Weighted clusters for the mixed-spin (1/2, 1) Heisenberg model on the pendant-spin simple cubic lattice, J = (1, 0.2)

Spins 1/2 (A sites) and 1 (B sites) sit on the infinite simple cubic lattice with one extra site hanging from every site. Its 3D cell has two sites (A, B), and A(1,0,0) is A shifted by (1,0,0) cells. Each cell's four bonds form two symmetry classes:
class 1, J₁ = 1: A–A(1,0,0), A–A(0,1,0), A–A(0,0,1) (making a connected net)
class 2, J₂ = 0.2: A–B (to the pendant sites, making dimers)
H = Σ J Sᵢ·Sⱼ counts each bond once, with ħ = 1. Bound the ground-state energy per site, e.

Bounds are rounded outwards (lower ones down, upper ones up), and a tiny safety margin can shift even round values. Gaps and percentages come from the printed numbers.

Let c₁, c₂ be the means of ⟨S·S⟩ over each class. Then e = 1.5 c₁ + 0.1 c₂. Adding angular momenta shows 6c₁ ≥ −2 on a six-arm star (A, A(1,0,0), A(−1,0,0), A(0,1,0), A(0,−1,0), A(0,0,1), A(0,0,−1)) and 6c₁ + c₂ ≥ −5/2 on a seven-arm star (A, A(1,0,0), A(−1,0,0), A(0,1,0), A(0,−1,0), A(0,0,1), A(0,0,−1), B). Multiplying by 0.15 and 0.1 and summing gives e ≥ −0.5500.

Any state bounds e from above. These repeat a unit along the given cell vectors, perhaps with commuting or disjoint gates on top, so that interval arithmetic can evaluate them on the infinite lattice.
optimized unit | repeated by | e ≤
four unentangled spins | (1,1,0) (1,0,1) (0,1,1) | −0.425 + 10⁻⁶
four spins with 8 commuting gates exp(−iθSᶻSᶻ), one a bond, in local axes | (1,1,0) (1,0,1) (0,1,1) | −0.4910
one 13-site and three 1-site clusters | (2,0,0) (0,2,0) (0,0,2) | −0.4617
one 13-site and three 1-site clusters joined by two 4-site gates | (2,0,0) (0,2,0) (0,0,2) | −0.4841

For Anderson's cluster bound, spread one cell's total couplings, 3 for c₁ and 0.2 for c₂, over the matching terms in a cluster, to make an operator W. Averaged over its symmetry copies, ⟨W⟩ = 2e in the ground state, so e ≥ λ/2 for its lowest eigenvalue λ. The weights can be tuned, and other terms added with weights that cancel over equivalent places, since neither changes that average. These are six of 40 clusters tried with tuned weights, each the best trade-off of bound and simplicity in its size range, except V, picked as a weaker contrast:
I, a class-1 square with one of its 20 neighbours: A, A(1,0,0), A(1,1,0), A(0,1,0), B(0,1,0)
II, A with six of its seven neighbours: A, A(−1,0,0), B, A(0,1,0), A(0,−1,0), A(0,0,1), A(0,0,−1)
III, A with its seven neighbours: A, B, A(1,0,0), A(−1,0,0), A(0,1,0), A(0,−1,0), A(0,0,1), A(0,0,−1)
IV, A with its seven neighbours and four further sites: A, A(−1,0,0), A(1,0,0), B, A(0,1,0), A(0,−1,0), A(0,0,1), A(0,0,−1), A(0,1,1), A(0,1,−1), A(0,−1,1), A(0,−1,−1)
V, a class-1 bond with four of its twelve neighbours and six further sites: A, A(1,0,0), B, B(1,0,0), A(−1,0,0), A(2,0,0), A(−2,0,0), A(3,0,0), A(−3,0,0), A(4,0,0), A(−4,0,0), A(5,0,0)
VI, A with its seven neighbours and five further sites: A, A(−1,0,0), A(1,0,0), B, A(0,1,0), A(0,−1,0), A(0,0,1), A(0,0,−1), B(1,0,0), A(−1,1,0), A(−1,−1,0), A(−1,0,1), A(−1,0,−1)

The table has certified lower bounds on e, with the number of free weights in brackets. The gap is from a row's best bound to the best trial state's energy, relative to that energy's magnitude, 0.4910.
cluster | sites | bonds by class | equal weights | tuned weights | added pair terms | added four-site terms | gap | seconds
I | 5 | 4+1 | −0.7621 | −0.7594 (1) | −0.7594 (2) | none free | 55% | <0.1
II | 7 | 5+1 | −0.5644 | −0.5644 (1) | −0.5644 (3) | −0.5644 (12) | 15% | 0.3
III | 8 | 6+1 | −0.5419 | none free | none free | none free | 10% | <0.1
IV | 12 | 14+1 | −0.6135 | −0.5414 (2) | −0.5398 (7) | −0.5398 (38) | 9.9% | 1
V | 12 | 9+2 | −0.7467 | −0.7033 (4) | −0.7004 (20) | not run | 43% | 2
VI | 13 | 14+2 | −0.6389 | −0.5412 (5) | −0.5374 (16) | not run | 9.5% | 6
On VI, tuned weights close 66% of the gap from −0.6389 and added pair terms 2.6%. The 8 sites of III beat the 12 of V by 0.1585.

Number the sites of III from 1 to 8. Equal weights put 0.5 for c₁ on 1–3, 1–4, 1–5, 1–6, 1–7, 1–8; 0.2 for c₂ on 1–2. For total Sᶻ = 3/2, 5/2, 7/2, 9/2, W's lowest levels are −1.0836, −1.0836, −1.0836, 0.8500, and no other sector goes below the least of them. Interval Cholesky factorization proves W ≥ −1.0837, so e ≥ −0.5419.

The best lower bound is the table's entry for VI with added pair terms, whose certificate isn't printed. So −0.5374 ≤ e ≤ −0.4910, which is 0.0660 to 0.1124 below the unentangled state's −0.425. Quantum Monte Carlo on 1024 sites at temperature 1/120 (after a run at 1/20 came out above the upper bound) gives an uncertified −0.4978 ± 0.0001, 85% of the way from the lower bound to the upper.
uncertified mean | optimum of cluster VI | best trial state | difference × coefficient in e
c₁ | −0.3223 | −0.2929 | 0.0441
c₂ | −0.5392 | −0.5176 | 0.0022
The last column adds up to 0.0463, which differs from cluster VI's gap of 0.0464 owing to rounding.

Retuning cluster IV, without added terms, at other values of J₂ gives these bounds, beside its uncertified means:
J₂ | e ≥ | c₁ | c₂
−0.4 | −0.5985 | −0.33 | 0.50
−0.2 | −0.5487 | −0.33 | 0.50
0 | −0.5001 | −0.33 | 0.33
0.4 | −0.5948 | −0.32 | −0.58
0.6 | −0.6573 | −0.31 | −0.66
1 | −0.8031 | −0.27 | −0.78
Used as a trial state at another J₂, the original ground state has energy e + (0.5 c₂)(J₂ − 0.2), which can't be below that row's bound. Since e ≤ −0.4910, J₂ = 1 gives c₂ ≥ (−0.8031 + 0.4910)/0.4 ≥ −0.781 and J₂ = 0 gives c₂ ≤ (−0.5001 + 0.4910)/(−0.1) ≤ 0.091.